Partition function of an Ising ferromagnet on a 3×4 torus

Spins σ = ±1 on sites a to l have H = −ΣJσσ′ over 24 bonds.
J = 1: ab, ad, ae, ai, bc, bf, bj, cd, cg, ck, dh, dl, ef, eh, ei, fg, fj, gh, gk, hl, ij, il, jk, kl
Bound ln Z at kT = 2.

Bounds are rounded outwards (lower ones down, upper ones up), and the gaps between them come from the printed numbers.

As a trial state, keep only the tree ai, bj, ck, dl, ei, fj, gk, hl, ij, jk, kl. Correlations multiply along it, with t = tanh(1/2) = 0.4621, so the other bonds' J⟨σσ⟩ are: ab via ij, t³; ad via ijkl, t⁵; ae via i, t²; bc via jk, t³; bf via j, t²; cd via kl, t³; cg via k, t²; dh via l, t²; ef via ij, t³; eh via ijkl, t⁵; fg via jk, t³; gh via kl, t³; il via jk, t³. Gibbs–Bogoliubov adds (4t² + 7t³ + 2t⁵)/T to 12 ln 2 + 11 ln cosh(1/2), so ln Z ≥ 10.432. Retuning the tree's correlations gives 12.857, with jk moving most, to 0.99.

If a random tree contains each bond with probability ρ, then H is the mean of tree models with couplings J/ρ, and convexity bounds ln Z from above. With the three trees
ad, ae, ai, bc, bf, dl, fj, gh, gk, ij, jk
ab, ai, bj, cd, dh, ef, eh, fg, fj, hl, kl
ad, bc, cg, ck, dh, ei, fg, gh, hl, il, jk
equally likely, ln Z ≤ 12 ln 2 + 5 ln cosh(3/2) + 6 ln cosh(3/4) ≤ 14.145. Over all 367,500 spanning trees, ρ is the effective resistance: 46/105 on ae, ai, bf, bj, cg, ck, dh, dl, ei, fj, gk, hl; 67/140 on ab, ad, bc, cd, ef, eh, fg, gh, ij, il, jk, kl. That gives 13.874.

Any n sites can hold Σρ ≤ n − 1, and within that limit the best ρ evens out |J|/ρ. The densest part is the whole graph, with Σ|J| = 24 for eleven tree bonds. So ln Z ≤ 12 ln 2 + 11 ln cosh(12/11) ≤ 13.870, whatever the signs.

Splitting Z by the relative signs of some spins merges them into one, which feels the sum of their fields. Each line bounds one branch's ln Z with its own best ρ, after any constant ΣJσσ′/T among the merged spins.
a = c: field 2b + 2d + e + g + i + k; 11 ln 2 + 10 ln cosh(6/5) ≤ 13.5616
a = −c: field e − g + i − k; 11 ln 2 + 10 ln cosh(1) ≤ 11.9625
a = c = f: field 3b + 2d + 2e + 2g + i + j + k; 10 ln 2 + ln cosh(3/2) + 8 ln cosh(21/16) ≤ 13.302
a = c = −f: field b + 2d + i − j + k; 10 ln 2 + 9 ln cosh(1) ≤ 10.836
a = −c = f: field b + 2e + i + j − k; 10 ln 2 + 9 ln cosh(1) ≤ 10.836
a = −c = −f: field −b − 2g + i − j − k; 10 ln 2 + 9 ln cosh(1) ≤ 10.836
a = c = f = j: field 4b + 2d + 2e + 2g + 2i + 2k; 1/2 + 9 ln 2 + ln cosh(2) + 7 ln cosh(19/14) ≤ 13.161
a = c = f = −j: field 2b + 2d + 2e + 2g; −1/2 + 9 ln 2 + 4 ln cosh(9/8) + 4 ln cosh(1) ≤ 9.602
a = c = −f = j: field 2b + 2d + 2i + 2k; −1/2 + 9 ln 2 + 4 ln cosh(9/8) + 4 ln cosh(1) ≤ 9.602
a = c = −f = −j: field 2d; 1/2 + 9 ln 2 + ln cosh(1) + 6 ln cosh(3/4) ≤ 8.722
a = −c = f = j: field 2b + 2e + 2i; 1/2 + 9 ln 2 + 2 ln cosh(5/4) + ln cosh(1) + 3 ln cosh(5/6) + 2 ln cosh(3/4) ≤ 9.900
a = −c = f = −j: field 2e − 2k; −1/2 + 9 ln 2 + 2 ln cosh(1) + 5 ln cosh(9/10) ≤ 8.406
a = −c = −f = j: field −2g + 2i; −1/2 + 9 ln 2 + 2 ln cosh(1) + 5 ln cosh(9/10) ≤ 8.406
a = −c = −f = −j: field −2b − 2g − 2k; 1/2 + 9 ln 2 + 2 ln cosh(5/4) + ln cosh(1) + 3 ln cosh(5/6) + 2 ln cosh(3/4) ≤ 9.900
The table sums Z over these branches and those of further splits, giving each its own retuned tree for the lower bound. The spins are picked greedily for the upper bound, in an untimed search. Gaps are relative to ln Z − 12 ln 2, which by enumeration is 4.693.
spins merged | ln Z ≥ | ln Z ≤ | gap | time
ac | 12.937 | 13.746 | 17% | 0.1 s
acf | 12.961 | 13.529 | 12% | 0.2 s
acfj | 12.975 | 13.312 | 7.2% | 0.3 s
acfjh | 12.988 | 13.203 | 4.6% | 0.5 s
acfjhl | 13.000 | 13.069 | 1.5% | 0.9 s
acfjhle | 13.005 | 13.040 | 0.75% | 1 s
acfjhleg | 13.011 | 13.012 | 0.021% | 0.2 s

Of four rings of 3 bonds, none is frustrated; of 15 rings of 4 bonds, none is frustrated. Enumeration gives the levels −24 (×2), −16 (×24), −12 (×60), −8 (×330), … and ln Z = 13.011. Bethe's choice ρ = 1 gives 11.201, which the bounds already show to be too low. At other temperatures, without branching, ln Z is bounded as follows.
T | tree ≥ | exact | reweighted ≤
8 | 8.41 | 8.52 | 8.73
4 | 8.79 | 9.21 | 9.88
1 | 24.69 | 24.70 | 24.84
1/2 | 48.69 | 48.69 | 48.70